Local-energy lower bounds in the ³Pᵉ sector of charges −1, −1, +5 with masses 1, 1, 1

Particles 1, 2 and 3 have charges −1, −1, +5 and masses 1, 1, 1, and move in continuous space. The first two are identical, with spin ½. With ħ = 1,
H = p₁²/2 + p₂²/2 + p₃²/2 − 5/r₁ − 5/r₂ + 1/r₁₂,
where r₁ and r₂ are measured from particle 3 and p₃ = −p₁ − p₂.
The ³Pᵉ sector has L = 1, even parity and antisymmetry in the positions of 1 and 2. It has no s orbitals, so its continuum starts at E∞ = −1.5625, the 2p energy of the pair (1, 3), whose reduced mass is 0.5. Bound the bottom E₁ of its spectrum from below without knowing any higher level, with gaps relative to the binding energy B = E∞ − E₁.

Bounds and the final range are rounded outwards (lower ends down, upper ends up). Gaps come from the printed numbers.

Barta's inequality. Every function of the sector with L_z = 1 is A times a function of r₁, r₂, r₁₂, with wⱼ = xⱼ + iyⱼ and A = w₁z₂ − z₁w₂. Take φ = N exp(−S) with N = A, which needn't be normalizable. Writing ψ = φf gives ⟨H⟩ = ∫ |φ|² Σᵢ|∇ᵢf|²/(2mᵢ) + ⟨Hφ/φ⟩, so E₁ is at least the infimum of the local energy Hφ/φ = V + Σᵢ(ΔᵢS − |∇ᵢS|² + 2∇ᵢS·∇ᵢN/N)/(2mᵢ), as the kinetic energy annihilates N. The poles of the potential V cancel if S's slope in each distance is exactly that pair's reduced mass times its attraction, divided by 1 plus the order of N's zero where that pair meets, here 0.5 × 5/2 and −0.5 × 1/2. That gives S₀ = 1.25r₁ + 1.25r₂ − 0.25r₁₂ and, with θᵢ the angle at particle i,
Hφ/φ = −3.1875 + 0.3125 cos θ₁ + 0.3125 cos θ₂ − 1.5625 cos θ₃.
This is least on a straight line, since a stationary triangle would need all three cosines' coefficients to share a strict sign. With particle 1, 2 or 3 in the middle it is −4.75, −4.75 or −1, so E₁ ≥ −4.75. Dropping the repulsion and p₃² gives −6.25, which is worse. From above, 145 Hylleraas terms give E₁ ≤ −2.847351, which sets the scale B ≈ 1.285.

Cubic corrections. Take S = S₀ + P/(ℓ² + r₁² + r₂²) with ℓ = 4, where the cubic P leaves those slopes unchanged wherever two particles meet. Hφ/φ is concave in P, so the best P solves a convex problem. Its terms were dropped one at a time, always the one least missed on a sample of triangles. The table admits them in the reverse order, and gives the best bound so far:
term added | E₁ ≥ | gap/B
r₁₂² | −4.75 | 1.5
(r₁³ + r₂³) | −3.672 | 0.64
(r₁ + r₂)(r₁r₂ − r₁₂²) | −3.572 | 0.56
[r₁r₂(r₁ + r₂ − r₁₂) + r₁₂(r₁² + r₂²)/2] | −3.558 | 0.55
r₁₂³ | −3.258 | 0.32
(r₁² + r₂²) | −3.205 | 0.28
With all the terms, ℓ = 1 gives −3.315, ℓ = 8 gives −3.393 and ℓ = 20 gives −3.97.

Certificates. Clearing denominators turns Hφ/φ − E into a polynomial of degree 11, and its Bernstein coefficients are checked to be nonnegative on boxes of size and shape that cover all triangles, however large. With P's coefficients rounded, which can cost a little,
P = 2.6r₁₂² − 0.53(r₁³ + r₂³) proves E₁ ≥ −3.693;
P = 2.5r₁₂² − 0.36(r₁³ + r₂³) − 0.052(r₁ + r₂)(r₁r₂ − r₁₂²) proves E₁ ≥ −3.58;
P = 0.58(r₁² + r₂²) + 2.5r₁₂² − 0.65(r₁³ + r₂³) − 0.29r₁₂³ − 0.39(r₁ + r₂)(r₁r₂ − r₁₂²) + 0.53[r₁r₂(r₁ + r₂ − r₁₂) + r₁₂(r₁² + r₂²)/2] proves E₁ ≥ −3.222. On a few triangles, the local energy of S₀ compares as follows with that for the last P, whose three parts use the unrounded slopes:
r₁, r₂, r₁₂ | Hφ/φ for S₀ | S's three slopes | V | terms linear in S | quadratic term | Hφ/φ
1, 2, 1 | −4.75 | 1.25, 1.05, 0.0707 | −6.50 | 7.42 | −3.98 | −3.06
1, 2, 2 | −3.23 | 1.24, 1.05, 0.296 | −7.00 | 7.51 | −3.42 | −2.91
1, 2, 3 | −1.00 | 1.25, 1.05, 0.438 | −7.17 | 7.43 | −2.55 | −2.29
1, 5, 4 | −4.75 | 1.28, 0.540, 0.441 | −5.75 | 5.99 | −2.49 | −2.25
2, 3, 4 | −2.31 | 1.10, 0.826, 0.507 | −3.92 | 3.44 | −2.67 | −3.15
3, 4, 5 | −2.75 | 0.992, 0.718, 0.502 | −2.72 | 2.14 | −2.34 | −2.92

What holds the cubic bound down at ℓ = 4. The dual optimum (uncertified) is a distribution over the triangles where Hφ/φ is least, here with r₁ ≤ r₂. Each row merges nearby triangles and shows the heaviest:
weight | r₁, r₂, r₁₂
56% | 2.36, 2.37, 3.65
33% | 1.07, 1.10, 0.03 (flat)
11% | infinitely large, as ≈ 0 : 1.00 : 1.00 (flat)
< 1% | all others

Higher degrees. Take S = S₀ + P/(ℓ² + r₁² + r₂²)ⁿ, with P of degree 2n + 1 and ℓ from a coarse scan:
n | coefficients | ℓ | E₁ ≥ | gap/B | seconds
1 | 6 | 4 | −3.205 | 0.28 | 0.6
2 | 23 | 2 | −2.8818 | 0.027 | 4
3 | 55 | 2 | −2.85172 | 0.0034 | 20
4 | 106 | 2 | −2.84796 | 4.7e-4 | 80
So −2.84796 ≤ E₁ ≤ −2.847351. The binding energy lies between 1.284851 and 1.285460.